Handy–Bessis bounds for a superconducting island with Josephson energy −25 sin 2φ + 4 cos 3φ + 6 sin 3φ

A superconducting island has H = 4n² + V in units of its charging energy e²/2C, with V = −25 sin 2φ + 4 cos 3φ + 6 sin 3φ. The phase φ has period 2π, and n = −i d/dφ counts Cooper pairs, with no cut-off. V has a local minimum of −28.3 at φ ≈ −2.52; a local minimum of −25.9 at φ ≈ 0.989; a local maximum of 18.2 at φ ≈ −0.895; a local maximum of 32.1 at φ ≈ 2.38. Bound the lowest level, E₀.

Bounds, including derived ones, are rounded outwards (lower ones down, upper ones up). Widths come from the printed numbers.

The lowest state has no node, so cₜ = ∫ψ cos tφ dφ and sₜ = ∫ψ sin tφ dφ are the moments of a positive measure. For a test function h, (H − E)h = R with
  R = −4h″ + (−25 sin 2φ + 4 cos 3φ + 6 sin 3φ − E)h.
At E = E₀, ∫Rψ dφ = 0. Taking h = cos tφ and sin tφ gives
  2cₜ₊₃ + [4t² − E]cₜ + 2cₜ₋₃ + 3sₜ₊₃ − 12.5sₜ₊₂ + 12.5sₜ₋₂ − 3sₜ₋₃ = 0
  −3cₜ₊₃ + 12.5cₜ₊₂ − 12.5cₜ₋₂ + 3cₜ₋₃ + 2sₜ₊₃ + [4t² − E]sₜ + 2sₜ₋₃ = 0
With c₀ = 1, in terms of E, c₁, s₁, c₂, s₂ and c₃,
  s₃ = (E + 25s₂ − 4c₃)/6
  s₄ = (25E + 52c₁ + 12Ec₁ + 118s₁ + 8Es₁ − 48c₂ + 605s₂ − 200c₃)/52
  c₄ = (25E − 273c₁ + 12Ec₁ + 222s₁ − 18Es₁ + 30c₂ + 553s₂ + 125c₃)/78
  s₅ = (7800 + 3125E + 35256c₁ + 1500Ec₁ + 2790s₁ + 3600Es₁ − 28776c₂ + 936Ec₂ + 70841s₂ + 624Es₂ − 57500c₃)/4056
  c₅ = (−1950 + 1250E − 5265c₁ + 600Ec₁ + 7876s₁ − 250Es₁ − 2114c₂ + 104Ec₂ + 31446s₂ − 156Es₂ − 1875c₃)/676

Their Toeplitz matrix must be positive. Where that fails, some h has R > 0, which the integral above forbids at E₀. At E = −20,
  h = 71 − 10 cos φ + 4 sin φ + 50 sin 2φ − cos 3φ − 10 sin 3φ
  h″ = 10 cos φ − 4 sin φ − 200 sin 2φ + 9 cos 3φ + 90 sin 3φ
  R = 763 − 15 cos φ + 108.5 sin φ − 8 cos 2φ − 13 sin 2φ + 278 cos 3φ − 9 sin 3φ + 593 cos 4φ − 22 sin 4φ − 275 cos 5φ + 112.5 sin 5φ + 28 cos 6φ − 23 sin 6φ
R is positive, with minimum 13 at φ ≈ −2.52. As h > 0 too, the local energy E + R/h exceeds E, and E₀ > −20 (Barta).
The table has the best bounds found as more moments are used, each with an exactly checked h. Diagonalization guides the search for E. The interval's width is relative to the first excitation energy, E₁ − E₀ ≈ 1.30.

moments up to | matrix size | E₀ | width | seconds
harmonic 4 | 5 | [−26.99, 20.08] | 36 | 0.02
harmonic 6 | 7 | [−18.44, 0.11] | 14 | 0.02
harmonic 8 | 9 | [−14.10, −11.68] | 1.9 | 0.04
harmonic 10 | 11 | [−13.46, −13.21] | 0.19 | 0.05
harmonic 12 | 13 | [−13.359, −13.340] | 0.015 | 0.08
harmonic 14 | 15 | [−13.3500, −13.3489] | 8.5×10⁻⁴ | 0.1
harmonic 16 | 17 | [−13.349511, −13.349468] | 3.3×10⁻⁵ | 0.1
harmonic 20 | 21 | [−13.34948957, −13.34948952] | 3.8×10⁻⁸ | 0.3

E₀ is concave in the coefficient of sin 3φ in V, with slope ⟨sin 3φ⟩. The same method gives E₀ ≥ −13.0701405 at 5.4 and E₀ ≥ −13.6349384 at 6.6. The chords to E₀ ≤ −13.34948952 at 6 put ⟨sin 3φ⟩ in [−0.476, −0.465], and diagonalization gives −0.471.

Let E* be the lowest level for V = −25 sin 2φ + 4 cos 3φ + 3 sin 3φ. With test functions h,
  R = −4h″ + (−25 sin 2φ + 4 cos 3φ + 3 sin 3φ − E)h
  2cₜ₊₃ + [4t² − E]cₜ + 2cₜ₋₃ + 1.5sₜ₊₃ − 12.5sₜ₊₂ + 12.5sₜ₋₂ − 1.5sₜ₋₃ = 0
  −1.5cₜ₊₃ + 12.5cₜ₊₂ − 12.5cₜ₋₂ + 1.5cₜ₋₃ + 2sₜ₊₃ + [4t² − E]sₜ + 2sₜ₋₃ = 0
  s₃ = (E + 25s₂ − 4c₃)/3
  s₄ = E + 3.04c₁ + 0.24Ec₁ + 1.72s₁ + 0.32Es₁ − 0.96c₂ + 25.28s₂ − 8c₃
  c₄ = (100E − 321c₁ + 24Ec₁ + 372s₁ − 18Es₁ − 21c₂ + 2428s₂ − 175c₃)/75
At E = −20,
  h = 80 − 20 cos φ − 20 sin φ + 50 sin 2φ − cos 3φ
  h″ = 20 cos φ + 20 sin φ − 200 sin 2φ + 9 cos 3φ
  R = 973 − 155 cos φ − 342.5 sin φ − 70 cos 2φ − 190 sin 2φ + 14 cos 3φ + 490 sin 3φ + 615 cos 4φ − 70 sin 4φ − 75 cos 5φ + 112.5 sin 5φ − 2 cos 6φ − 1.5 sin 6φ
R is positive, with minimum 14 at φ ≈ 0.938. Also h > 0, so E* > −20.
Moments up to harmonic 20 put E* in [−12.65904594, −12.65904592], and E* − E₀ in [0.69044358, 0.69044365].